Cutting a ring of 7 sites with bonds to first and second neighbours into fragments: lower bounds in the Hubbard model

The seven sites have one orbital each, and the 14 bonds are 1–2–…–7, 1–3, 1–6, 1–7, 2–4, 2–7, 3–5, 4–6 and 5–7. The Hamiltonian is H = −t Σ hᵢⱼ + U Σ nᵢ↑nᵢ↓, where hᵢⱼ = Σσ (c†ᵢσ cⱼσ + h.c.) hops along a bond. Here t = −1 and U = 4, so energies are in units of |t|.

We bound E₀, the lowest energy of this finite lattice model with five electrons, using interacting pieces of at most six sites.

Bounds are rounded outwards (lower ones down, upper ones up, after a tiny safety margin that can shift even round values), unless marked “about”. Gaps and percentages come from the printed numbers.

From above, the best determinant found gives −6.572 and a Lanczos vector of spin 1/2 over 735 determinants gives E₀ ≤ −7.356, with a hopping energy of −8.55. For a lower bound, put xᵢ = nᵢ − 1 and qᵢ = xᵢ²/2. Since Σxᵢ = −2, the on-site terms equal 4Σqᵢ − 4, and any multiple μ(Σxᵢ + 2) can be subtracted. If H is cut into pieces, E₀ is at least the sum of their lowest eigenvalues, each taken over all electron numbers N and spins S (Anderson's bound).

Start with the triangles and squares. Each term is shared equally among those of the 14 pieces that contain it. Here μ = −1.8, which leaves a constant of −0.4. Like pieces share a row.

piece | how many | N, S | energy ≥
(1/3)(h₁₂ + h₂₃) + 0.25h₁₃ + (4/7)(q₁ + q₂ + q₃) + (9/35)(x₁ + x₂ + x₃) | 7 | 3, 1/2 | −0.6637
(1/3)h₁₂ + 0.25(h₁₆ + h₂₄ + h₄₆) + (4/7)(q₁ + q₂ + q₄ + q₆) + (9/35)(x₁ + x₂ + x₄ + x₆) | 7 | 2, 0 | −0.9254

So E₀ ≥ −0.4 − 7×0.6637 − 7×0.9254 = −11.5237. The pieces' ground states disagree: ⟨h₁₃⟩ is −0.96 in {1, 3, 4, 6} but −0.15 in {1, 2, 3} (the symmetry-averaged trial state has −0.71), and ⟨q₁⟩ is 0.123 in {1, 2, 3} but 0.299 in {1, 3, 5, 6} (the trial state has 0.186). Moving a little of a term to the piece where it contributes the higher energy raises the sum.

The next table tunes the shares, then adds a free-electron piece that spans the whole graph (its minimum is −Σ|one-electron levels|), and then lets overlapping pieces trade terms Sᵢ·Sⱼ, xᵢxⱼ and longer hops that cancel in the sum. Each entry has its own tuned μ.

pieces | how many | sites in each | equal | tuned | free piece | trades | gap/hopping energy | seconds
bonds | 14 | 2 | −17.370 | −17.370 | −9.379 | −9.379 | 24% | 0.2
stars (a site and its neighbours) | 7 | 5 | −9.272 | −8.769 | −8.486 | −8.281 | 11% | 1.0
connected triples | 28 | 3 | −14.417 | −9.592 | −9.185 | −9.100 | 20% | 0.6
triangles and squares | 14 | 3–4 | −11.524 | −9.558 | −8.938 | −8.597 | 15% | 0.4
connected sets of four | 35 | 4 | −11.602 | −9.163 | −8.934 | −8.434 | 13% | 1.6
fused triangles and squares (joined in pairs where they share a bond) | 7 | 6 | −8.425 | −7.801 | −7.801 | −7.493 | 1.6% | 6.3

For the fused triangles and squares, the three steps remove 58%, 0% and 29% of the equal shares' gap. Without the free piece, the tuned bonds, connected triples and triangles and squares do worse than simply dropping U, which gives about −9.54.

Here is a whole certificate on the fused triangles and squares, with the shares from the column “trades” rounded. Here μ = −1.77, which leaves a constant of −0.46. Copies are images under the symmetries of H. A piece's slack is its mean in the symmetry-averaged trial state less its bound.

piece | copies | N, S | energy ≥ | slack
0.13(h₁₂ + h₅₆) + 0.21(h₁₃ + h₄₆) − 0.02(h₁₄ + h₁₅ + h₂₆ + h₃₆) + 0.12h₁₆ + 0.18(h₂₃ + h₄₅) + 0.23(h₂₄ + h₃₅) + 0.08h₂₅ + 0.38h₃₄ + 0.76(q₁ + q₆) + 0.26(q₂ + q₅) + 0.98(q₃ + q₄) + 0.23(x₁ + x₆) + 0.13(x₂ + x₅) + 0.52(x₃ + x₄) + 0.05(x₁x₂ + x₅x₆) + 0.04(x₁x₃ + x₄x₆) + 0.06(x₁x₄ + x₁x₆ + x₃x₆) − 0.03(x₁x₅ + x₂x₆) − 0.11(x₂x₃ + x₄x₅) − 0.07(x₂x₄ + x₃x₅) − 0.06x₂x₅ + 0.12x₃x₄ − 0.05(S₁·S₂ + S₅·S₆) + 0.03(S₁·S₅ + S₂·S₆) − 0.08S₁·S₆ + 0.11(S₂·S₃ + S₄·S₅) + 0.04(S₂·S₄ + S₃·S₅) − 0.06S₂·S₅ − 0.12S₃·S₄ | 7 | 5, 1/2 | −1.021 | 0.039
0.01(x₁ + x₂ + x₃ + x₄ + x₅ + x₆ + x₇) | 1 | free | −0.071 | 0.051

So E₀ ≥ −0.46 − 7×1.021 − 0.071 = −7.678. The slacks of all copies add up to 0.324, which is this certificate's gap up to rounding, and 84% of that lies in the piece on {1, 2, 3, 4, 5, 6} and its images. The best entry in the table of all the cuts gives −7.493 ≤ E₀ ≤ −7.356.